Heat-bath dynamics of the paths of a 3-state Markov chain

A doubly infinite sequence of the letters a, b, c is a stationary Markov chain, whose transition matrix is [[2,2,0], [2,1,1], [0,4,0]]/4. At rate 1 each site is redrawn given all the others. Bound the generator's gap Δ in equilibrium.

All bounds are rounded outwards (lower ones down, upper ones up). The percentage width comes from the printed bounds, as does the percentage after “at least”, which is rounded down.

Minus the generator is H = Σhᵢ, with projectors hᵢ = 1 − (conditional average over site i). In each context, with a dot for that site, the odds of a:b:c are
1:1:0 in a·a
2:1:0 in a·b b·a
4:1:4 in b·b
Elsewhere its value is forced.
The moves connect all fillings of 2 or more sites, so only constants are invariant.

Path coupling gives Δ ≥ κ if a one-site difference between two copies always heals faster, by κ, than it spreads. The same update rule extends to forbidden configurations, so the copies may pass through those. The difference heals at rate 1, and spreads at the total variation by which it shifts a neighbour's law. When the site beyond is a, b, c, that is:
difference | either side | worst total
a/b | 1/6, 4/9, 0 | 8/9
a/c | 1/2, 2/3, 0 | 4/3
b/c | 2/3, 8/9, 0 | 16/9
So κ = 1 − 16/9 = −7/9, which fails.

H² is H plus anticommutators, and only nearby ones can be negative. They obey {hᵢ,hⱼ} ≥ −c(hᵢ + hⱼ), with c the largest canonical correlation below 1 between the two sites, given the rest. The leading cases, one for each nonzero value:
context | joint weights | c²
a··a | [[2,2,0], [2,1,0], [0,0,0]] | 2²/(4·3·4·3) = 1/36
a··b | [[4,2,0], [4,1,4], [0,0,0]] | 7/27
b··b | [[8,4,0], [4,1,4], [0,4,0]] | (81x − 16)(9x − 4) = 0, x = 4/9
So c ≤ 2/3: H² ≥ (1 − 2c)H has coefficient −1/3 and fails.

The transfer matrix on a, b, c is [[2,2,0], [2,1,1], [0,4,0]]/4. From (2x + 1)(4x − 1)(x − 1) = 0 its top eigenvalue is 1, with left vector (4, 4, 1) and right (1, 1, 1). So P(aa) = 2/9, P(ab) = 2/9, P(ba) = 2/9, P(bb) = 1/9, P(bc) = 1/9, P(cb) = 1/9.

Upper bounds. A test function Σₓe^(ikx)uₓ gives Δ ≤ f/S, its Dirichlet form over its variance, per site. Below, [w] is 1 where the string w occurs and 0 elsewhere. For u = [b] − [c] at k = π, f sums probability × rate × |change|² over one direction of each move that contributes: (c→a) 1/9 × 4/9 × 1; (c→b) 1/9 × 1/9 × 4; a(b→a)a 1/9 × 1/2 × 1; a(b→a)b 1/18 × 2/3 × 1; b(b→a)a 1/18 × 2/3 × 1; b(b→a)b 1/36 × 4/9 × 1. S is the Fourier sum of the covariances at all distances. The best few distinct bounds from each length of string, with k the best multiple of π/2 or π/3 for each u:
u | mean | covariance at distance 0, 1, … | k | S | f | Δ ≤
[b] | 4/9 | 20/81, −7/81, 17/324 | π | 28/45 | 25/162 | 125/504
[c] | 1/9 | 8/81, −1/81, 5/324 | π | 8/45 | 5/81 | 25/72
[a] − [b] | 0 | 8/9, −1/9, 5/36 | π | 8/5 | 17/27 | 85/216
[b] − [c] | 1/3 | 4/9, −2/9, 1/9 | π | 4/3 | 13/54 | 13/72
[ab] | 2/9 | 14/81, −4/81, 1/162 | π | 14/45 | 43/162 | 215/252
[bc] | 1/9 | 8/81, −1/81, 5/324 | π | 8/45 | 5/81 | 25/72
[abc] | 1/18 | 17/324, −1/324, −1/324 | π | 11/180 | 7/162 | 70/99
[bcb] | 1/9 | 8/81, −1/81, 5/324 | π | 8/45 | 5/81 | 25/72
Optimizing u on 2, 3, 4, 5, 6 sites (3, 8, 17, 39, 87 parameters, 0.06 s) gives Δ ≤ 0.180, 0.16876, 0.16870, 0.16869, 0.16869 at k = π.

Lower bounds. Let εₘ be the least nonzero level of m consecutive terms with the worst fixed boundary. Terms more than 1 apart commute, so their products are ≥ 0, and ‖h‖ ≤ 1. Squaring the block and adding its translates, as Knabe did, then gives Δ ≥ (mεₘ − 1)/(m − 1). Gosset and Mozgunov's weights j(m + 1 − j) on the terms give (ε₇ − 1/12) at m = 7. A semidefinite program also finds a γ for which H² − γH splits into positive m-term pieces and positive distant products, so Δ ≥ γ.
m | largest matrix | εₘ ≥ | that boundary | Knabe | Gosset–Mozgunov | unknowns in the program | γ | seconds
2 | 6 | 1/3 | b…b | none | none | 6 | fails (≈ −0.097) | 0.02
3 | 14 | 0.2937 | b…b | none | none | 49 | 0.139 | 0.05
4 | 31 | 0.2491 | b…b | none | 0.0584 | 290 | 0.16771 | 0.1
5 | 70 | 0.2321 | b…b | 0.0401 | 0.0976 | 1562 | 0.16816 | 1
6 | 157 | 0.2161 | b…b | 0.0593 | 0.112 | 8106 | 0.16854 | 72
7 | 353 | 0.2072 | b…b | 0.0750 | 0.123 | – | not run | 0.2

So 0.16854 ≤ Δ ≤ 0.16869, a width of 0.089% of the upper bound. The level ε₇ exceeds Δ by at least 22%.